Is Seidl's plan optimal for four particles with a Lorentzian repulsion?

On a continuous line, the unit cells from x = 0 to 13 have constant densities ρ = A 0.25, B 0.15, C 0.15, D 0.25, E 0.45, F 0.55, G 0.5, H 0.4, J 0.25, K 0.15, L 0.15, M 0.3, P 0.45. Pairs at distance d repel with w = 25/(d² + 25). V is the least mean repulsion of any plan, a joint distribution of the 4 positions with density ρ.

Bounds on V are rounded outwards (lower ones down, upper ones up), and percentages come from the printed numbers. Numbers after “at least” are rounded down, and those after “within” up.

With ∫xρ = 27.1 and ∫x²ρ ≈ 232.233, the mean d² of a pair is at most (2/3)(232.233 − 734.41/4) ≈ 32.42, which would need a fixed centre of mass. As w is falling and convex in d², V ≥ 2.612.

The running totals of ρ are 0.25, 0.4, 0.55, 0.8, 1.25, 1.8, 2.3, 2.7, 2.95, 3.1, 3.25, 3.55, 4. Seidl's plan puts particles where they reach t, t + 1, t + 2 and t + 3, for t uniform in (0, 1), moving linearly through
t | positions | repulsion, at the unrounded positions
0 | 0, 4.44, 6.4, 9.33 | 3.283
0.1 | 0.4, 4.67, 6.6, 10 | 3.208
0.25 | 1, 5, 6.9, 11 | 3.109
0.3 | 1.33, 5.09, 7, 11.17 | 3.149
0.4 | 2, 5.27, 7.25, 11.5 | 3.230
0.55 | 3, 5.55, 7.63, 12 | 3.363
0.7 | 3.6, 5.82, 8, 12.33 | 3.428
0.8 | 4, 6, 8.4, 12.56 | 3.452
0.95 | 4.33, 6.3, 9, 12.89 | 3.418
1 | 4.44, 6.4, 9.33, 13 | 3.392
Integrating over t gives V ≤ 3.30643. The plan would be optimal if w were convex in d, but w is concave below d ≈ 2.89. The tangent at d = 5 stays under w down to 0, and using it on that stretch makes w convex and gives V ≥ 3.20023. The two differ because neighbours come within 1.90.

A plan on cell centres becomes a continuous one, with the same distances, when all particles slide together across their cells. This one gives V ≤ 3.308:
probability | cells | d | repulsion, rounded
0.05 | AEHK | 4, 7, 9, 3, 5, 2 | 0.6098 + 0.3378 + 0.2358 + 0.7353 + 0.5000 + 0.8621 = 3.2808
0.15 | AFGL | 5, 6, 10, 1, 5, 4 | 0.5000 + 0.4098 + 0.2000 + 0.9615 + 0.5000 + 0.6098 = 3.1811
0.05 | AFHM | 5, 7, 11, 2, 6, 4 | 0.5000 + 0.3378 + 0.1712 + 0.8621 + 0.4098 + 0.6098 = 2.8907
0.15 | BGGM | 5, 5, 10, 0, 5, 5 | 0.5000 + 0.5000 + 0.2000 + 1.0000 + 0.5000 + 0.5000 = 3.2000
0.1 | CFHM | 3, 5, 9, 2, 6, 4 | 0.7353 + 0.5000 + 0.2358 + 0.8621 + 0.4098 + 0.6098 = 3.3528
0.05 | CFHP | 3, 5, 10, 2, 7, 5 | 0.7353 + 0.5000 + 0.2000 + 0.8621 + 0.3378 + 0.5000 = 3.1352
0.1 | DFHP | 2, 4, 9, 2, 7, 5 | 0.8621 + 0.6098 + 0.2358 + 0.8621 + 0.3378 + 0.5000 = 3.4076
0.1 | DFJP | 2, 5, 9, 3, 7, 4 | 0.8621 + 0.5000 + 0.2358 + 0.7353 + 0.3378 + 0.6098 = 3.2808
0.05 | DGHP | 3, 4, 9, 1, 6, 5 | 0.7353 + 0.6098 + 0.2358 + 0.9615 + 0.4098 + 0.5000 = 3.4522
0.15 | EEJP | 0, 4, 8, 4, 8, 4 | 1.0000 + 0.6098 + 0.2809 + 0.6098 + 0.2809 + 0.6098 = 3.3912
0.05 | EEKK | 0, 5, 5, 5, 5, 0 | 1.0000 + 0.5000 + 0.5000 + 0.5000 + 0.5000 + 1.0000 = 4.0000

For a lower bound, take any plan and round each coordinate up or down at random, independently and without bias, to a mesh of spacing h. That adds a variance of h²/6 on average, so if w″ ≤ κ the repulsion rises by at most κh²/6 for each pair, or κh² in all. Here w″ peaks at d² = 25, and κ = 0.02 suffices. Whatever the plan, each cell's weight goes equally to its ends, giving node occupations m. So for any potential u on the nodes, the rounded plan costs at least the mesh bound, Σmu + min(repulsion − Σu), minimized over all their configurations. For h = 1, with an optimal u rounded:
x = 0, 1, 2, 3, 4, 5, 6, 7, 8, 9, 10, 11, 12, 13: m = 0.125, 0.2, 0.15, 0.2, 0.35, 0.5, 0.525, 0.45, 0.325, 0.2, 0.15, 0.225, 0.375, 0.225; u = 0, 0.218, 0.453, 0.725, 0.987, 1.147, 1.227, 1.208, 1.108, 0.989, 0.731, 0.48, 0.244, 0.026
Rounded down, Σmu is 3.2361 and the minimum is 0.048, with particles at 1, 6, 6 and 11.

Finer meshes, with upper bounds from sliding plans across cells of side h (the best of which stands for V in gap/V), give
h | nodes | mesh bound | κh², rounded up | V ≥ | V ≤ | gap/V | time
1 | 14 | 3.284 | 0.020 | 3.264 | 3.308 | 1.3% | 0.03 s
1/2 | 27 | 3.2914 | 0.0050 | 3.2864 | 3.2975 | 0.34% | 0.06 s
1/4 | 53 | 3.29345 | 0.00125 | 3.29220 | 3.29479 | 0.079% | 0.4 s
1/8 | 105 | 3.29384 | 0.00032 | 3.29352 | 3.29422 | 0.021% | 5 s

In the finest mesh plan, particles can coincide, and the centre of mass has variance 0.55, against 0.88 in Seidl's. A particle's mean distance to its nearest neighbour, by its cell, is (uncertified)
cell | A | B | C | D | E | F | G | H | J | K | L | M | P
Seidl's plan | 4.22 | 3.64 | 2.91 | 2.27 | 1.95 | 2.04 | 1.95 | 2.05 | 2.45 | 3.05 | 3.75 | 4.25 | 4.16
mesh plan | 4.62 | 4.73 | 3.42 | 2.09 | 0.69 | 1.79 | 0.78 | 1.89 | 3.53 | 2.23 | 3.45 | 4.58 | 4.24

The best of these bounds are 3.29352 ≤ V ≤ 3.29422, so Seidl's plan is too high by at least 0.37%. Changing the range in w = s/(d² + s), and taking the better of the mesh h = 1/8 and the bounds from Seidl's plan:
s | V ≥ | V ≤ | Seidl's plan | which is
2.25 | 0.8537 | 0.8538 | 0.8538 | optimal, as the tangent at d = 1.5 leaves w unchanged at all its distances
9 | 2.09363 | 2.09447 | 2.09447 | within 0.041%, but not proved optimal
64 | 4.3357 | 4.3362 | 4.3703 | too high by at least 0.78%
225 | 5.3154 | 5.3158 | 5.3474 | too high by at least 0.59%